Linear HeHHe⁴⁺ along a magnetic field of 2.4e10 T

Nuclei of charges 2, 1 and 2 are fixed on the z axis at −0.1, 0 and 0.1, at distances r₁, r₂ and r₃ from the electron. In atomic units the nonrelativistic electron has H = ½(p + A)² − 50000 − 2/r₁ − 1/r₂ − 2/r₃, with A = 50000(−y, x, 0), so B = 100000, and the lowest Landau level is at 0. In the 3D continuum, enclose E, the second level with L_z = −3.

Bounds, including those on constants and percentages, are rounded outwards (lower ones down, upper ones up), as are the least and greatest depths. Gaps and percentages come from the printed numbers.

The Landau level n costs 100000n. Let Vₙ(z) be the attraction's element between levels 0 and n. A unit charge at the origin has V₀ = √50000·[(15 − 18ζ² + 12ζ⁴ − 8ζ⁶)g + 30ζ − 16ζ³ + 8ζ⁵]/48, with ζ = √50000·|z| and g = √π exp(ζ²) erfc ζ. That peaks at (5/16)√(50000π) ≤ 123.9, where (Vₙ/V₀)² = 1/16, 9/640 and 5/1024 for n = 1, 2, 3, and falls as 1/|z| − 0.00004/|z|³. On n ≥ 1, a computed matrix norm gives 1/r ≤ 0.43n√B, so the attraction uses at most 5·0.43/√100000 ≤ 0.0068 of those levels' cost. Completing the square on them puts E between the second levels of the 1D wells V₀ (of all the nuclei) and
  W = V₀ + Y/0.9932,  Y = Σ Vₙχₙ over all n ≥ 1.
Freezing z gives χₙ = Vₙ/(100000n), and Schur's test allows the smoothed χₙ = (100000n + ½p_z²)⁻¹Vₙ. The table's Y is summed from unrounded Vₙ.
z | axial attraction | V₀ | V₁ | V₂ | frozen Y | smoothed Y
0 | ∞ | 164 | 31.0 | 15 | 0.011 | 0.0095
0.05 | 73.3 | 72.4 | 0.465 | 0.0081 | 2.2e-6 | 2.2e-6
0.1 | ∞ | 268 | 62.0 | 29 | 0.044 | 0.038
0.10225 | 909 | 256 | 54.0 | 23 | 0.033 | 0.030
0.1045 | 464 | 231 | 39.4 | 14 | 0.017 | 0.017
0.109 | 241 | 180 | 18.3 | 4.2 | 0.0034 | 0.0039
0.118 | 129 | 117 | 4.69 | 0.48 | 2.2e-4 | 2.5e-4
0.145 | 59.5 | 58.6 | 0.418 | 0.0089 | 1.7e-6 | 1.8e-6
0.28 | 19.9 | 19.9 | 0.00846 | 1.1e-5 | 7.2e-10 | 7.2e-10

The nodes of u″ = −q²u, q² = 2(depth + ε), count the levels below ε. Take ε = −67.6 with the frozen W's greatest depth in each step, and ε = −24.1 with V₀'s least. Start from u(0) = 0, by symmetry, and carry q and u′/u unrounded.
z | greatest | q | final u′/u | least | q | final u′/u
0 to 0.07 | 164 | 13.9 | 9.48 | 71.3 | 9.72 | 12.0
0.07 to 0.083 | 128 | 11.0 | 7.02 | 89.8 | 11.5 | 8.89
0.083 to 0.092 | 193 | 15.8 | 4.47 | 127 | 14.3 | 6.51
0.092 to 0.098 | 259 | 19.6 | 2.10 | 192 | 18.3 | 4.31
0.098 to 0.106 | 268 | 20.0 | −1.11 | 212 | 19.4 | 1.24
0.106 to 0.113 | 213 | 17.1 | −3.18 | 146 | 15.6 | −0.469
0.113 to 0.123 | 147 | 12.6 | −4.94 | 98.1 | 12.2 | −1.97
0.123 to 0.14 | 98.4 | 7.85 | −6.54 | 64.2 | 8.96 | −3.46
0.14 to 0.16 | 64.4 | 2.53i | −7.38 | 46.8 | 6.74 | −4.70
0.16 to 0.22 | 47 | 6.42i | −8.69 | 27.4 | 2.57 | −7.12
Beyond 0.22 the depths 27.5 and 0 add a node if u′/u < −8.96 and −6.94. With 0 and 1 nodes in z > 0, −67.6 ≤ E ≤ −24.1.

With fine steps, and χ₁ to χ_N smoothed and used in the trial f(z)(|0⟩ + Σχₙ|n⟩):
N | lower | upper | gap/binding | seconds
0 | −41.2249 | −41.2180 | 0.017% | 0.8
1 | −41.2247 | −41.2201 | 0.011% | 0.8
3 | −41.2247 | −41.2203 | 0.011% | 0.8
10 | −41.2247 | −41.2203 | 0.011% | 0.8
Relative gaps use the electron's binding energy at the best upper bound, 41.2203, or about 1120 eV. The adiabatic approximation, which keeps V₀ alone, has its level between −41.2223 and −41.2180. So the fine steps account for a gap of at most 0.011%, and that approximation misses at most 0.017% of the binding.

The adiabatic state has ⟨V₀⟩ ≈ 85.3 and √⟨z²⟩ ≈ 0.172 (uncertified), and rms distance from the axis √(8/100000) ≈ 0.00894.

At spacing R the nuclei repel with 6/R:
R | E from | to | total from | to
0.025 | −14.079 | −14.076 | 225.921 | 225.924
0.05 | −21.269 | −21.265 | 98.731 | 98.735
0.075 | −32.314 | −32.309 | 47.686 | 47.691
0.1 | −41.225 | −41.220 | 18.775 | 18.780
0.15 | −49.627 | −49.622 | −9.627 | −9.622
0.2 | −51.681 | −51.676 | −21.681 | −21.676
0.4 | −49.664 | −49.659 | −34.664 | −34.659
These points don't bracket a minimum. A lone He⁺ with L_z = −3 has its lowest level between −44.572 and −44.567, below every total here.